Fermions at fillings 3/8, 4/9 and 3/4 of the lowest Landau level, with V₁ = 1, V₅ = 0.1 and V₇ = 0.3

Spin-polarized fermions on the infinite plane are confined to the lowest Landau level, with ν particles per flux quantum. A pair with relative angular momentum m costs Vₘ, with V₁ = 1, V₅ = 0.1 and V₇ = 0.3, and all others zero. We bound e, the least energy per particle, in this projected model.

Bounds are rounded outwards: lower ones down, and upper ones (the trial states' energies) up. Gaps and percentages come from the printed numbers.

The guiding centres Rⱼ have a structure factor s = ⟨|Σⱼ exp(ik·Rⱼ)|²⟩/N ≥ 0, averaged over angles and without the mean density's peak. Write x = k² and [f] = ∫s f exp(−x/2) dx. A particle has on average aₘ = 2ν − 2(−1)ᵐ + [Lₘ] ≥ 0 partners of relative angular momentum m, with Laguerre's Lₘ(x). The statistics make aₘ = 0 for even m. Pairs of holes can't be negative in number either, so aₘ ≥ 8 − 4/ν for odd m. With U = L₁ + 0.1L₅ + 0.3L₇ = 7/5 − (18/5)x + (73/20)x² − (23/12)x³ + (11/24)x⁴ − (4/75)x⁵ + (7/2400)x⁶ − (1/16800)x⁷, e = ½ΣVₘaₘ = 1.4ν + 1.4 + [U]/2. Since s ≥ 0, any W ≤ U has [W] ≤ [U]. A certificate is a W whose moment the constraints bound from below. Interval arithmetic proves each inequality for all x > 0.

Those are the pair constraints. For three-fermion operators O, ⟨O†O + OO†⟩ ≥ 0 gives matrix conditions on the same unknowns. T2 is for a pair with odd m and a hole with angular momentum j about it, up to some m + j. Its diagonal is aₘ/4 + [ψ] ≥ 1, where ψ = 2(i!/(i + l)!) xˡ Lᵢ⁽ˡ⁾(x)² exp(−x/2), i = min(m, j) and l = |m − j|. T1 is for three particles, up to some total angular momentum, and starts with 3a₁ + a₃ ≥ 16 − 16/(3ν).

ν = 3/8. No short certificate was found that gains much.

ν = 4/9. Use T2 for m = 1 and j = 4, with ψ = (1/12)x³(4 − x)² exp(−x/2). The optimum with pair constraints alone violates it, with a₁/4 + [ψ] = 0.438.
W = −0.845L₀ + 0.8975L₁ − 0.321L₂ + 0.254L₃ + 0.02L₄ − 0.056L₆ + 0.3L₇ + 0.542ψ = 0.2495 − 2.8615x + 6.021x²/2 − 9.714x³/6 + 9.68x⁴/24 − 5.964x⁵/120 + 2.044x⁶/720 − 0.3x⁷/5040 + 0.542ψ ≤ U

x | 0.5 | 1 | 2 | 2.7 | 5.2 | 7 | 10 | 19.1
U | 0.300 | −0.059 | −0.728 | −1.665 | −4.238 | −4.159 | −14.84 | −254
W | −0.553 | −0.618 | −0.815 | −1.666 | −4.244 | −5.306 | −28.38 | −255

So [W] = −35737/9000 + 0.3a₇ + 0.542(a₁/4 + [ψ] − 1) + 0.254(3a₁ + a₃ − 4), and e ≥ 91/45 − 35737/18000 = 221/6000.

ν = 3/4. Take W = U.

So [W] = −7/6 + (a₁ − 8/3) + 0.1(a₅ − 8/3) + 0.3(a₇ − 8/3), and e ≥ 2.45 − 7/12 = 28/15.

Upper bounds come from Hartree–Fock states. Uniform occupation gives 2νΣVₘ, and each density wave adds its direct energy less its exchange. Laughlin's 1/p state has aₘ = 0 for m < p, so its energy is at most the largest that the constraints then allow. Six crystals that converged poorly are left out.

State | ν = 3/8 | ν = 4/9 | ν = 3/4
uniform occupation | 1.050 | 1.245 | 2.100
stripes | 0.584 (period 3.4) | 0.794 (period 3.4) | 1.962 (period 3.5)
triangular Wigner crystal | 0.537 | 0.712 | 1.989 (of holes)
domains of Laughlin's 1/3 and 2/3 | 0.990 | 1.273 | –
triangular crystal of 2-particle bubbles | – | 1.068 | 2.076 (of holes)
triangular crystal of 4-particle bubbles | – | 1.191 | –

Optimized lower bounds follow, first from the pair constraints up to a given m, and last with one group of them left out.

Constraints | ν = 3/8 | ν = 4/9 | ν = 3/4 | Time
m ≤ 7 | 0 | 0 | 1.866 | 0.02 s
m ≤ 11 | 0 | 0 | 1.866 | 0.02 s
m ≤ 15 | 0 | 0 | 1.866 | 0.03 s
m ≤ 19 | 0 | 0 | 1.866 | 0.04 s
pairs and T1 to 15 | 0 | 0.149 | 1.866 | 0.2 s
pairs and T2 to 4 | 0 | 0 | 1.866 | 0.04 s
pairs and T2 to 10 | 0.033 | 0.290 | 1.866 | 0.3 s
pairs and T1 to 15 and T2 to 16 | 0.055 | 0.348 | 1.866 | 1.2 s
m ≤ 19 without aₘ ≥ 0 | −0.560 | −0.186 | 1.866 | –
m ≤ 19 without hole pairs | – | – | 1.456 | –

With gaps relative to the best trial energy:
At ν = 3/8, 0.055 ≤ e ≤ 0.537 (90%); T1 and T2 close 10% of the gap that pairs leave.
At ν = 4/9, 0.348 ≤ e ≤ 0.712 (51%); T1 and T2 close 49% of the gap that pairs leave.
At ν = 3/4, 28/15 ≤ e ≤ 1.962 (4.9%); T1 and T2 add nothing visible to the pair constraints.

The first amplitudes at the relaxations' optima are uncertified. They're left out for ν = 3/8 and ν = 4/9.

m | 1 | 3 | 5 | 7
ν = 3/4: aₘ with pair constraints | 2.67 | 3.49 | 2.67 | 2.67
in the best trial state | 2.76 | 3.08 | 3.06 | 2.88